Three protons and seven neutrons in the 0h11/2 shell with a quadrupole force: bounds on the lowest I = 7, T = 2 level

Three protons and seven neutrons occupy one j = 11/2 orbit, a finite basis of 24 states. In MeV,
H = −n₀ − 0.92 n₁ − 0.76 n₂ − 0.53 n₃ − 0.27 n₄ + 0.01 n₅ + 0.26 n₆ + 0.44 n₇ + 0.51 n₈ + 0.4 n₉ + 0.05 n₁₀ − 0.6 n₁₁,
where n_J counts the pairs of angular momentum J = 0, …, 11 (isospin 1 for even J, 0 for odd). The pair energies are those of a pure quadrupole–quadrupole attraction, rounded. Bound E, the lowest of the 459 levels with total spin I = 7 and isospin T = 2.

After allowing for any numerical error, bounds are rounded outwards (lower ones down, upper ones up), and the certificate's collected terms down. Gaps and percentages come from the printed numbers.

⟨H⟩ depends only on the mean n_J ≥ 0, so minimizing it under any conditions that every state obeys bounds E from below. There are 10·9/2 = 45 pairs, so E ≥ 45·(−1) = −45. Written as a sum over pairs, T² fixes Y = n₀ + n₂ + n₄ + n₆ + n₈ + n₁₀ at T(T + 1)/2 + 3·10·8/8 = 33. Likewise I² fixes X = 2 n₁ + 6 n₂ + 12 n₃ + 20 n₄ + 30 n₅ + 42 n₆ + 56 n₇ + 72 n₈ + 90 n₉ + 110 n₁₀ + 132 n₁₁ at I(I + 1) + 10·8·j(j + 1) = 56 + 2860 = 2916. These sum rules give −27.49, at n₀ ≈ 20.89, n₁₀ = 666/55 and n₁₁ = 12.

The square of the rank-k multipole operator (k = 2, …, 11) can't be negative. Recoupled into pairs, it is G_k = 10 + 2 Σ R_k(J) n_J ≥ 0, with R_k(J) = −12(−1)^J{11/2 11/2 J; 11/2 11/2 k} (a 6j symbol). The isovector one (k ≥ 1) is G′_k = 30 + 2 (Σ_(J even) − 3 Σ_(J odd)) R_k(J) n_J ≥ 0. The SO(5) quasi-spin Casimir gives n₀ = [(10 − v)(20 − v)/4 + t(t + 1) − 6]/12 at seniority v and reduced isospin t. State counting allows (v, t) = (2, 0), (4, 2), (4, 1), (6, 3) and (6, 2), with n₀ = 5/2, 2, 5/3, 5/3 and 7/6, and four more, down to 1/6, so 1/6 ≤ n₀ ≤ 5/2.

Of these 23 inequalities the minimum violates twelve. Each step imposes the violated one that raises the bound most. Only the closest runners-up are named, and bounds come from the unrounded minima.
1. G₃ = 10 − (6006 n₀ + 4998 n₁ + 3198 n₂ + 1006 n₃ − 1058 n₄ − 2450 n₅ − 2730 n₆ − 1722 n₇ + 294 n₈ + 2358 n₉ + 2574 n₁₀ − 2178 n₁₁)/3003 is −33.5 there. Imposing G₃ ≥ 0 gives E ≥ −19.57, at n₂ ≈ 13.27, n₄ ≈ 10.20, n₁₀ ≈ 9.53 and n₁₁ = 12. In its place, G₁₁ (which was −32) would give −20.27, G′₃ (which was −48) would give −22.27 and G′₁ (which was −60) would give −23.71.
2. G′₁ = 30 − (286 n₀ − 834 n₁ + 262 n₂ − 714 n₃ + 206 n₄ − 498 n₅ + 118 n₆ − 186 n₇ − 2 n₈ + 222 n₉ − 154 n₁₀ + 726 n₁₁)/143 is −59.7 there. Imposing G′₁ ≥ 0 gives E ≥ −14.33, at n₁ ≈ 4.10, n₂ ≈ 2.70, n₄ ≈ 16.49, n₁₀ ≈ 13.81 and n₁₁ ≈ 7.90. In its place, G₁₁ (which was −9.7) would give −16.64, G′₃ (which was −15) would give −17.59 and G₁₀ (which was −1.2) would give −19.52.
3. G₄ = 10 + (6006 n₀ + 4326 n₁ + 1614 n₂ − 1058 n₃ − 2593 n₄ − 2345 n₅ − 525 n₆ + 1659 n₇ + 2373 n₈ + 333 n₉ − 2871 n₁₀ + 1089 n₁₁)/3003 is −7.22 there. Imposing G₄ ≥ 0 gives E ≥ −13.32, at n₀ ≈ 2.90, n₁ ≈ 4.10, n₄ ≈ 13.17, n₆ ≈ 3.83, n₁₀ ≈ 13.10 and n₁₁ ≈ 7.90. In its place, G₁₀ (which was −10) would give −14.12.
4. G′₂ = 30 + (10010 n₀ − 27510 n₁ + 7562 n₂ − 15990 n₃ + 2690 n₄ + 210 n₅ − 2590 n₆ + 13314 n₇ − 5110 n₈ + 12090 n₉ − 550 n₁₀ − 18150 n₁₁)/5005 is −11.7 there. Imposing G′₂ ≥ 0 gives E ≥ −12.67, at n₀ ≈ 5.265, n₃ ≈ 4.406, n₄ ≈ 9.332, n₅ ≈ 0.04477, n₆ ≈ 5.084, n₁₀ ≈ 13.319 and n₁₁ ≈ 7.550. In its place, G′₄ (which was −15) would give −13.00.
5. Imposing n₀ ≤ 5/2 gives E ≥ −12.61, at n₀ = 5/2, n₁ ≈ 2.59, n₂ ≈ 3.29, n₄ ≈ 9.44, n₅ ≈ 1.92, n₆ ≈ 4.38, n₁₀ ≈ 13.39 and n₁₁ ≈ 7.48. In its place, G₅ (which was −0.83) would give −12.63.
6. G₅ = 10 − (14586 n₀ + 8466 n₁ − 102 n₂ − 5950 n₃ − 5695 n₄ − 307 n₅ + 4953 n₆ + 4269 n₇ − 2445 n₈ − 5625 n₉ + 4851 n₁₀ − 1089 n₁₁)/7293 is −1.27 there. Imposing G₅ ≥ 0 gives E ≥ −12.59, at n₀ = 5/2, n₁ ≈ 1.37, n₂ ≈ 4.16, n₃ ≈ 2.06, n₄ ≈ 7.80, n₅ ≈ 1.06, n₆ ≈ 5.23, n₁₀ ≈ 13.32 and n₁₁ ≈ 7.51.
Now all 23 hold. For a certificate, subtract the conditions with rounded multipliers, collect terms, and give all 45 pairs the lowest coefficient:
H ≥ H − 0.4568 G₃ − 0.1421 G′₁ − 0.1804 G₄ − 0.06089 G′₂ − 0.02297 (5/2 − n₀) − 0.01025 G₅ − 0.6736 (Y − 33) − 0.006507 (X − 2916)
≥ 28.5815 − 0.9150 n₀ − 0.9148 n₁ − 0.9150 n₂ − 0.9149 n₃ − 0.9150 n₄ − 0.9149 n₅ − 0.9150 n₆ − 0.6269 n₇ − 0.6732 n₈ + 0.2186 n₉ − 0.9149 n₁₀ − 0.9150 n₁₁
≥ 28.5815 − 45·0.9150 ≥ −12.60. The unrounded certificate, which isn't printed, proves the stronger −12.59.
Leaving out one group at a time, the linear program falls to −17.09 without the odd-rank G_k, to −15.42 without the G′_k, to −14.13 without the even-rank G_k and to −12.61 without seniority.

Trial states in this sector bound E from above. The best I = 7, T = 2 vector in 5,923 determinants (0.3 s), with n_J ≈ 0.86, 0.83, 4.76, 1.50, 5.73, 1.74, 5.30, 1.10, 5.65, 1.63, 10.70, 5.21, gives E ≤ −4.76. (A state of greatest G₂ does as well, to two decimals.) The best vector's excess of 7.84 MeV over −12.60 comes from the certificate's terms (multiplier times value in the unrounded state), led by 1.1336·1.63 for n₉ (24%), 0.2418·5.65 for n₈ (17%), 0.4568·2.98 for G₃ (17%), 0.1421·9.40 for G′₁ (17%) and 0.1804·4.64 for G₄ (11%).

For O of the form a†a†a† (T1) or a†a†a (T2), the three-body terms of O†O + OO† ≥ 0 cancel, which leaves 61 matrix conditions on the n_J, of size ≤ 12. Step 6 violates 32, above all T2 at rank 5/2 and isospin 1/2. That one implies 4 n₀ + 7 n₁ + 15 n₂ + 16 n₃ + 6 n₄ + 2 n₅ − n₆ + 11 n₇ + 60 n₈ + 23 n₉ − 47 n₁₀ + 22 n₁₁ ≥ 0, where step 6 has −302, and this cut alone gives −11.66. With all 61, a minimum (uncertified) has n_J ≈ 1.18, 0.91, 5.07, 1.71, 6.02, 1.51, 5.14, 0.53, 4.45, 1.48, 11.13, 5.86.
conditions | E ≥ | gap | time
sum rules | −27.49 | 335% | <1 ms
linear program | −12.59 | 115% | 7 ms
+ T1 | −8.56 | 56% | 40 ms
+ T2 | −6.92 | 32% | 0.1 s
Gaps to the upper bound are shares of the 6.78 MeV of binding below 2.02, the mean energy of all T = 2 states. So −6.92 ≤ E ≤ −4.76 MeV, with the lower bound from the T2 row, whose own certificate isn't printed.

Nearby spins have these numbers of levels, two lower bounds and upper bound.
I | levels | linear program | + T1, T2 | E ≤
3 | 283 | −12.88 | −7.28 | −4.78
4 | 335 | −12.83 | −7.22 | −4.73
5 | 396 | −12.76 | −7.14 | −4.63
6 | 424 | −12.69 | −7.04 | −4.54
7 | 459 | −12.59 | −6.92 | −4.76
8 | 461 | −12.49 | −6.77 | −4.66
9 | 469 | −12.37 | −6.61 | −4.45
10 | 449 | −12.24 | −6.42 | −4.25
The lowest T = 2 level lies at or below −4.78. Run on all 32 possible spins, listed or not, the linear program leaves I ≤ 29 for it, the least bound among the rest being −4.37 at I = 30. Adding T1 and T2 leaves I ≤ 16, the least bound among the rest being −4.58 at I = 17.